Casimir bounds for Mn₁₂ as a 12-site fragment of the face-centred cubic lattice

Sites 1, 4, 9, 10 are Mn²⁺ (s = 5/2); sites 2, 3, 5, 6, 7, 8, 11, 12 are Mn³⁺ (s = 2). H = Σ J Sᵢ·Sⱼ over 21 bonds (model values, cm⁻¹):
J = 10 on 2–6, 3–7
J = 4 on 1–3, 2–3, 2–4, 2–5, 3–8, 5–6, 7–8, 9–10, 9–11, 9–12, 10–11, 10–12, 11–12
J = −4 on 1–7, 4–6, 5–9, 6–9, 7–10, 8–10
Bound E₀, the lowest of its 5.1×10⁸ energies, by splitting H into solvable pieces.

Bounds, including those in the coupled state's steps, are rounded outwards (lower ones down, upper ones up). Gaps, the slack and its shares come from the printed numbers.

If H is a sum of pieces, E₀ is at least the sum of their lowest eigenvalues. S(A) sums the spins on the sites A, so S(A)² = Σ s(s+1) + 2Σ Sᵢ·Sⱼ. Two such spins of sizes a and b, coupled to c (written a ⊗ b → c), have S(A)·S(B) = [c(c+1) − a(a+1) − b(b+1)]/2. Images are under the 4 symmetries generated by (11 12) and (1 4)(2 3)(5 8)(6 7)(9 10).

Minimizing each bond, E₀ ≥ −6×4×2×(5/2 + 1) − 6×4×2×(5/2) − 6×4×2×(2 + 1) − 2×10×2×(2 + 1) − 4×(5/2)×(5/2 + 1) = −587. That would need S₂·S(3,4,5,6) = −3×6 − 7 = −25, below its minimum −19.

A star is a site with some of its neighbours. A linear program shares the couplings among stars:
  4 S₂·S(4,5,6) ≥ −4×2×(13/2 + 1) = −60; likewise S₃·S(1,7,8)
  2 S₉·S(10,11,12) ≥ −2×(5/2)×(13/2 + 1) = −37.5; likewise S₁₀·S(9,11,12)
  2 S₁₁·S(9,10,12) ≥ −2×2×(7 + 1) = −32; likewise S₁₂·S(9,10,11)
  2 S₂·S(3,6) ≥ −2×2×(4 + 1) = −20; likewise S₃·S(2,7)
  4 S₆·S(2,5) ≥ −4×2×(4 + 1) = −40; likewise S₇·S(3,8)
  −4 S₁·S₇ ≥ −4×(5/2)×2 = −20; likewise S₄·S₆
  −4 S₅·S₉ ≥ −4×2×(5/2) = −20; likewise S₈·S₁₀
  −4 S₆·S₉ ≥ −4×2×(5/2) = −20; likewise S₇·S₁₀
Pairs in several pieces get their full J: 2×2 = 4 on 2–3, 9–10, 9–11, 11–12; 2×4 + 2 = 10 on 2–6 (and pairs equivalent by symmetry). So E₀ ≥ −2×60 − 2×37.5 − 2×32 − 2×20 − 2×40 − 2×20 − 2×20 − 2×20 = −499. No weights do better: ⟨Sᵢ·Sⱼ⟩ = −5 on 1–3, 2–4; 5 on 1–7, 4–6, 5–9, 6–9, 7–10, 8–10; −4 on 2–3, 2–5, 3–8, 5–6, 7–8, 11–12; −6 on 2–6, 3–7, 9–11, 9–12, 10–11, 10–12; −6.75 on 9–10 obeys all such inequalities at this energy. But it makes S(9,10,11,12)² = 29.5 + 2×(−6.75 − 4×6 − 4) = −40, below its minimum 0.

Adding triangles and tetrahedra:
  2 S(9,10,11,12)² ≥ 0
  2 S₂·S(3,6) ≥ −2×2×(4 + 1) = −20; likewise S₃·S(2,7)
  4 S₂·S(4,6) ≥ −4×2×(9/2 + 1) = −44; likewise S₃·S(1,7)
  2 S(2,5,6)² ≥ 0; likewise S(3,7,8)²
  −4 S₁·S₇ ≥ −4×(5/2)×2 = −20; likewise S₄·S₆
  −4 S₅·S₉ ≥ −4×2×(5/2) = −20; likewise S₈·S₁₀
  −4 S₆·S₉ ≥ −4×2×(5/2) = −20; likewise S₇·S₁₀
Pairs in several pieces get their full J: 2×2 = 4 on 2–3; 2×4 + 2 = 10 on 2–6 (and pairs equivalent by symmetry). Subtract the squares' s(s+1) terms, 4×8.75 + 16×6 = 131. So E₀ ≥ −2×20 − 2×44 − 2×20 − 2×20 − 2×20 − 131 = −379. Bicliques such as S(1,8)·S(3,7) gain nothing.

S(A)², S(B)² and S(A)·S(B) commute, so mixed pieces are solvable too, bonded or not:
  2 S₂·S(3,4,5,6) ≥ −2×2×(17/2 + 1) = −38; likewise S₃·S(1,2,7,8)
  2 S(9,10,11,12)² ≥ 0
  2 S₂·S(4,6) − 2 S(4,6)² is least at 2 ⊗ 9/2 → 5/2: 2×(−11) − 2×24.75 = −71.5 [2 images]
  2 S₅·S(2,6) + 3 S(2,6)² is least at 2 ⊗ 1 → 1: 2×(−3) + 3×2 = 0 [2 images]
  −4 S₉·S(5,6) + S(5,6)² is least at 5/2 ⊗ 4 → 13/2: −4×10 + 20 = −20 [2 images]
Pairs in several pieces get their full J: 2×2 = 4 on 1–3, 2–3, 2–5, 5–6; 6 + 2×2 = 10 on 2–6 (and pairs equivalent by symmetry). Subtract the squares' s(s+1) terms, 16×6 = 96. So E₀ ≥ −2×38 − 2×71.5 − 2×20 − 96 = −355.

Any state's mean energy bounds E₀ from above. A collinear state with 3, 4, 5, 6, 9, 11 down frustrates 5–6, 7–8, 9–11, 10–12 and gives −2×40 − 25 − 10×20 − 4×16 + 2×16 + 2×20 = −297. In a coupled state Sᵢ acts as gᵢS(A) (projection theorem), with g = 1 at first. Joining A to B adds the energy K times the product S(A)·S(B), where K = Σ J gᵢgⱼ over the bonds between them:
  Align S(1,7,8) to 13/2: g = 4/13 for s = 2 and 5/13 for s = 5/2, inner bonds −4×5 + 4×4 = −4.
  Align S(4,5,6) to 13/2: g = 4/13 for s = 2 and 5/13 for s = 5/2, inner bonds −4×5 + 4×4 = −4.
  S(1,7,8) with S₃, 13/2 ⊗ 2 → 9/2: product (24.75 − 48.75 − 6)/2 = −15, K = 4×(5/13) + 10×(4/13) + 4×(4/13) = 76/13, energy −1140/13; g scales by (48.75 − 15)/24.75 = 15/11 and −4/11.
  S₁₁ with S₁₂, 2 ⊗ 2 → 0: product (0 − 6 − 6)/2 = −6, K = 4, energy −24.
  S(1,3,7,8) with S₁₀, 9/2 ⊗ 5/2 → 7: product (56 − 24.75 − 8.75)/2 = 11.25, K = −2×4×(60/143) = −480/143, energy −5400/143; g scales by (24.75 + 11.25)/56 = 9/14 and 5/14.
  S₂ with S(4,5,6), 2 ⊗ 13/2 → 9/2: product (24.75 − 6 − 48.75)/2 = −15, K = 4×(5/13) + 4×(4/13) + 10×(4/13) = 76/13, energy −1140/13; g scales by (6 − 15)/24.75 = −4/11 and 15/11.
  S(2,4,5,6) with S₉, 9/2 ⊗ 5/2 → 7: product (56 − 24.75 − 8.75)/2 = 11.25, K = −2×4×(60/143) = −480/143, energy −5400/143; g scales by (24.75 + 11.25)/56 = 9/14 and 5/14.
  S(1,3,7,8,10) with S(2,4,5,6,9), 7 ⊗ 7 → 0: product (0 − 56 − 56)/2 = −56, K = 4×(−18/77)×(−18/77) + 4×(5/14)×(5/14) = 4321/5929, energy < −40.812.
So E₀ ≤ −2×4 − 2×1140/13 − 24 − 2×5400/143 − 40.812 < −323.72, with S = 0.

method | certified E₀ | relative gap to −331.22
21 bonds | ≥ −587.00 | 77%
+ 114 stars | ≥ −499.00 | 51%
+ 11 triangles and tetrahedra | ≥ −379.00 | 14%
+ 7 bicliques | ≥ −379.00 | 14%
9 pieces as above | ≥ −355.00 | 7.2%
SDP, ⟨O†O⟩ ≥ 0 for O linear in the spins (31 moments, <0.1 s) | ≥ −434.87 | 31%
SDP, O quadratic (882 moments, 0.8 s) | ≥ −331.44 | 0.066%
collinear | ≤ −297.00 | 10%
coupled | ≤ −323.72 | 2.3%
matrix-product state (80 multiplets kept, S = 0, 3 s) | ≤ −331.22 | 0

Uncertified ⟨Sᵢ·Sⱼ⟩, averaged over images, in the matrix-product state (coupled state in brackets): −5.56 (−5.77) on 1–3, 4.95 (5.00) on 1–7, −3.84 (−3.06) on 2–3, −4.11 (−4.62) on 2–5, −4.94 (−4.62) on 2–6, 3.89 (4.00) on 5–6, 4.94 (4.72) on 5–9, 4.71 (4.72) on 6–9, −7.49 (−7.14) on 9–10, 0.00 (0.00) on 9–11, −6.00 (−6.00) on 11–12. The last split's slack, −331.22 + 355 = 23.78, divides among its pieces by how far their means in that state (from unrounded correlations) exceed their minima:
piece | mean | minimum | share with images
2 S₅·S(2,6) + 3 S(2,6)² | 5.9 | 0 | 50%
2 S(9,10,11,12)² | 5.0 | 0 | 21%
2 S₂·S(4,6) − 2 S(4,6)² | −70.3 | −71.5 | 10%
−4 S₉·S(5,6) + S(5,6)² | −18.8 | −20 | 10%
2 S₂·S(3,4,5,6) | −36.9 | −38 | 9%